Freezing one spin at a time: a lower bound for a nine-site piece of the triangular lattice in the attractive Hubbard model

The sites, with one orbital each, lie on a triangular grid:

   1
 2   3   4   5
       6   7   8
         9

The 14 nearest-neighbour bonds are 1–2–3–4–5, 6–7–8, 1–3, 3–6, 4–6, 4–7, 5–7, 5–8, 6–9 and 7–9. The Hamiltonian is H = −t Σ hᵢⱼ + U Σ nᵢ↑nᵢ↓, where hᵢⱼ = Σσ (c†ᵢσ cⱼσ + h.c.) hops along a bond. Here t = 1 and U = −2, so energies are in units of t.

We bound E₀, the lowest energy of this finite lattice model with eight electrons, from below using only 9×9 matrices.

Bounds are rounded outwards (lower ones down, upper ones up), unless marked “about”. Gaps and percentages come from the printed numbers.

The one-electron levels are −3.513, −2.045, −1, −0.302, 0.789, 1, 1.386, 1.686 and 2, so eight free electrons close a shell below a gap of 1.091. Minimizing the one-body part and the interaction separately gives about −21.72. From above, the best determinant found gives −17.4251 and a Lanczos vector of spin 0 over 15,876 determinants gives E₀ ≤ −17.9037, a correlation energy of 0.4786.

Every multiplet has a state with four electrons of each spin. Write H = H↑ + H↓, where H↑ has the up spins' one-body terms and half of the interaction. The down electrons don't move in H↑ (a Falicov–Kimball model), so its minimum is found by freezing them on four sites, lowering those by 1, and filling the lowest four levels. H↓ has the same minimum. There are 126 patterns, in 91 symmetry classes, and all were bounded in interval arithmetic in <0.01 s. These are the lowest eight and the highest two. A bond is cut if just one of its ends holds a frozen electron.

frozen on | equivalent patterns | bonds cut | moving electrons there | energy ≥
{1, 4, 8, 9} | 2 | 10 | 2.57 | −9.1480
{3, 4, 8, 9} | 1 | 10 | 2.52 | −9.1131
{1, 4, 5, 9} | 2 | 9 | 2.47 | −9.0683
{4, 5, 8, 9} | 1 | 7 | 2.35 | −9.0442
{4, 6, 8, 9} | 1 | 8 | 2.34 | −9.0426
{4, 7, 8, 9} | 1 | 7 | 2.36 | −9.0270
{3, 4, 5, 9} | 1 | 9 | 2.38 | −9.0203
{1, 3, 8, 9} | 2 | 8 | 2.44 | −9.0181
{1, 2, 7, 8} | 1 | 7 | 1.93 | −8.6351
{1, 2, 3, 7} | 1 | 7 | 1.97 | −8.6299

With {1, 4, 8, 9} frozen, the filled levels are −3.900, −2.455, −1.618 and −1.175, and the next is 0.261. No pattern cuts more than its 10 bonds. Before rounding, the filled levels add up to the table's first energy, so E₀ ≥ 2×(−9.1480) = −18.2960. That closes 90% of the distance from −21.72 to the upper bound and leaves 82% of the correlation energy.

Nothing yet makes the frozen and the moving electrons share one density, as the two spins do at Sᶻ = 0 in any multiplet. Adding Σ wᵢ(nᵢ↑ − nᵢ↓) to H↑ and subtracting it from H↓ leaves H unchanged, and keeps the halves mirror images. A moving electron now pays wᵢ and a frozen one −wᵢ. The table gives mean densities per spin and site for the pattern above, each rounded on its own, and tuned values of w, with w₁ = 0.

equivalent sites | frozen | moving | trial state | w
1, 2 | 1/2 | 0.41 | 0.40 | 0
3 | 0 | 0.31 | 0.39 | 0.04
4 | 1 | 0.63 | 0.56 | −0.1
5 | 0 | 0.28 | 0.39 | 0.01
6 | 0 | 0.29 | 0.38 | 0.05
7 | 0 | 0.29 | 0.33 | 0.1
8 | 1 | 0.65 | 0.48 | −0.05
9 | 1 | 0.73 | 0.67 | −0.17

lowest patterns now | bonds cut | filled levels' sum ≥ | Σw over the pattern | energy ≥
{1, 4, 8, 9} | 10 | −9.3140 | −0.32 | −8.9940
{1, 4, 6, 7} | 9 | −8.9425 | 0.05 | −8.9925
{3, 4, 8, 9} | 10 | −9.2722 | −0.28 | −8.9922
{1, 3, 6, 7} | 9 | −8.8012 | 0.19 | −8.9912
{1, 5, 6, 7} | 10 | −8.8301 | 0.16 | −8.9901
{1, 5, 6, 9} | 9 | −9.0994 | −0.11 | −8.9894

So E₀ ≥ 2×(−8.9940) = −17.9880, and the gap shrinks by 79%, to 18% of the correlation energy. For other U and electron numbers N the same steps give:

U | N | a lowest pattern at w = 0 | bonds cut | E₀ ≥ | with tuned w | E₀ ≤ (determinant)
−4 | 8 | {1, 4, 8, 9} | 10 | −23.903 | −23.423 | −21.817
0.5 | 8 | {1, 3, 6, 7} | 9 | −12.953 | −12.860 | −12.813
2 | 8 | {1, 5, 6, 7} | 10 | −11.044 | −10.754 | −10.108
4 | 8 | {1, 5, 6, 7} | 10 | −9.225 | −8.919 | −7.035
8 | 8 | {1, 3, 5, 6} | 9 | −7.087 | −6.952 | −4.638
16 | 8 | {1, 2, 5, 6} | 9 | −5.620 | −5.387 | −3.214
−2 | 2 | {7} | 5 | −7.605 | −7.454 | −7.366
−2 | 4 | {3, 7} | 9 | −12.751 | −12.409 | −12.165
−2 | 6 | {3, 5, 6} | 9 | −15.925 | −15.728 | −15.208
−2 | 10 | {1, 4, 5, 8, 9} | 9 | −19.004 | −18.814 | −18.188
−2 | 12 | {1, 2, 4, 5, 8, 9} | 9 | −19.667 | −19.360 | −18.938
−2 | 14 | {1, 2, 3, 5, 7, 8, 9} | 6 | −19.488 | −19.235 | −18.853